The ground-state spin of V₁₂ as a ring of 12 with second-neighbour bonds

All 12 sites are V⁴⁺ (s = 1/2). H = Σ J Sᵢ·Sⱼ over 24 bonds (model values, cm⁻¹):
J = 200 on 1–3, 1–11, 2–4, 2–12, 3–5, 4–6, 5–7, 6–8, 7–9, 8–10, 9–11, 10–12
J = 40 on 1–2, 1–12, 2–3, 3–4, 4–5, 5–6, 6–7, 7–8, 8–9, 9–10, 10–11, 11–12
Without diagonalizing, which total spin from 0 to 6 has the least energy E(S)? M is the total Sᶻ.

Bounds are rounded outwards (lower ones down, upper ones up) unless marked “about”. Differences and the percentage come from the printed bounds.

Lieb–Mattis fails on the loop 1–2–3–1, with its 3 antiferromagnetic bonds. A best collinear state turns 2, 3, 6, 7, 10, 11 down and frustrates 1–12, 2–3, 4–5, 6–7, 8–9, 10–11, for an energy −720 + 2×60 = −600 and |M| = 0.

S(A) sums the spins on the sites A, and a ⊗ b → c gives the sizes of two spins and of their sum. In a coupled state Sᵢ acts as gᵢS(A) (projection theorem), with g = 1 at first. Joining A to B adds the energy K times the product S(A)·S(B), where K = Σ J gᵢgⱼ over the bonds between them:
  Align S(1,5) to 1: g = 1/2.
  Align S(2,6) to 1: g = 1/2.
  Align S(7,11) to 1: g = 1/2.
  Align S(8,12) to 1: g = 1/2.
  S(7,11) with S₉, 1 ⊗ 1/2 → 1/2: product (0.75 − 2 − 0.75)/2 = −1, K = 2×200×(1/2) = 200, energy −200; g scales by (2 − 1)/0.75 = 4/3 and −1/3.
  S(8,12) with S₁₀, 1 ⊗ 1/2 → 1/2: product (0.75 − 2 − 0.75)/2 = −1, K = 2×200×(1/2) = 200, energy −200; g scales by (2 − 1)/0.75 = 4/3 and −1/3.
  S₃ with S(7,9,11), 1/2 ⊗ 1/2 → 1: product (2 − 0.75 − 0.75)/2 = 0.25, K = 0, energy 0; g scales by 1/2 and 1/2.
  S₄ with S(8,10,12), 1/2 ⊗ 1/2 → 1: product (2 − 0.75 − 0.75)/2 = 0.25, K = 0, energy 0; g scales by 1/2 and 1/2.
  S(1,5) with S(3,7,9,11), 1 ⊗ 1 → 0: product (0 − 2 − 2)/2 = −2, K = 2×200×(1/2)×(1/2) + 2×200×(1/3)×(1/2) = 500/3, energy −1000/3.
  S(2,6) with S(4,8,10,12), 1 ⊗ 1 → 0: product (0 − 2 − 2)/2 = −2, K = 2×200×(1/2)×(1/2) + 2×200×(1/3)×(1/2) = 500/3, energy −1000/3.
So min E ≤ −2×200 − 2×1000/3 = −3200/3, with S = 0. A matrix-product state certifies E(0) ≤ −1122.5. Any sector with a lower bound above that is out.

Split H − 360M into solvable pieces and their symmetry images, whose minima add up to a lower bound. M′ is a piece's own M:
  180 S₁·S₃ − 180M′ is least at 1/2 ⊗ 1/2 → 0: 180×(−0.75) − 180×0 = −135 [12 images]
  10 S(1,2,3)² is least at spin 1/2: 10×0.75 = 7.5 [12 images]
Bonds in several pieces get their full J: 2×20 = 40 on 1–2; 180 + 20 = 200 on 1–3 (and bonds equivalent by symmetry). The pieces' fields total 2×180 = 360 on every site. Subtract the squares' s(s+1) terms, 270. The sum is −12×135 + 12×7.5 − 270 = −1800, so at M = S, E(S) ≥ −1800 + 360S. That reaches −1122.5 at S ≈ 1.88, and excludes S ≥ 2.

A moment bound minimizes ⟨H⟩ requiring only ⟨O†O⟩ ≥ 0 for spin polynomials O of a given degree (at degree 3, scalars and vectors on connected sites), and that S² acts as S(S+1) in the moments used. Optimality adds two facts about a sector's lowest state: ⟨[H, Sᵢ·Sⱼ×Sₖ]⟩ = 0, and ⟨[O, [H, O]]⟩ ≥ 0 for O = Σ c Sᵢ·Sⱼ. Certified bounds on E(S) (costs are for S = 0), with a dash where one wasn't run:
S | multiplets | degree 1 (6 moments, <0.1 s) ≥ | degree 2 (90, <0.1 s) ≥ | + optimality (90, 0.1 s) ≥ | + degree 3 (432, 0.6 s) ≥ | trial ≤
0 | 132 | −1800.1 | −1123.2 | −1123.0 | −1122.7 | −1122.5
1 | 297 | −1726.7 | −1029.2 | −1024.5 | −1007.6 | −985.9
2 | 275 | −1580.1 | −850.5 | – | – | –
The spins not listed are already excluded.

Degree 1 removes none; degree 2 removes S = 1. E(0) is enclosed to 0.2 cm⁻¹ (0.018% of 1122.5). So the ground state has S = 0, as the collinear state suggests. The lowest level of another spin lies between −1007.6 + 1122.5 = 114.9 and −985.9 + 1122.7 = 136.8 cm⁻¹ higher. In H − hM, no higher spin crosses before h = 114.9 cm⁻¹, about 123 T at g = 2 (0.9337 cm⁻¹ per tesla).

Uncertified, symmetrized ⟨Sᵢ·Sⱼ⟩ at S = 0 in the last relaxation (trial state in brackets), for one bond of each symmetry class: −0.01 (−0.01) on 1–2, −0.47 (−0.47) on 1–3.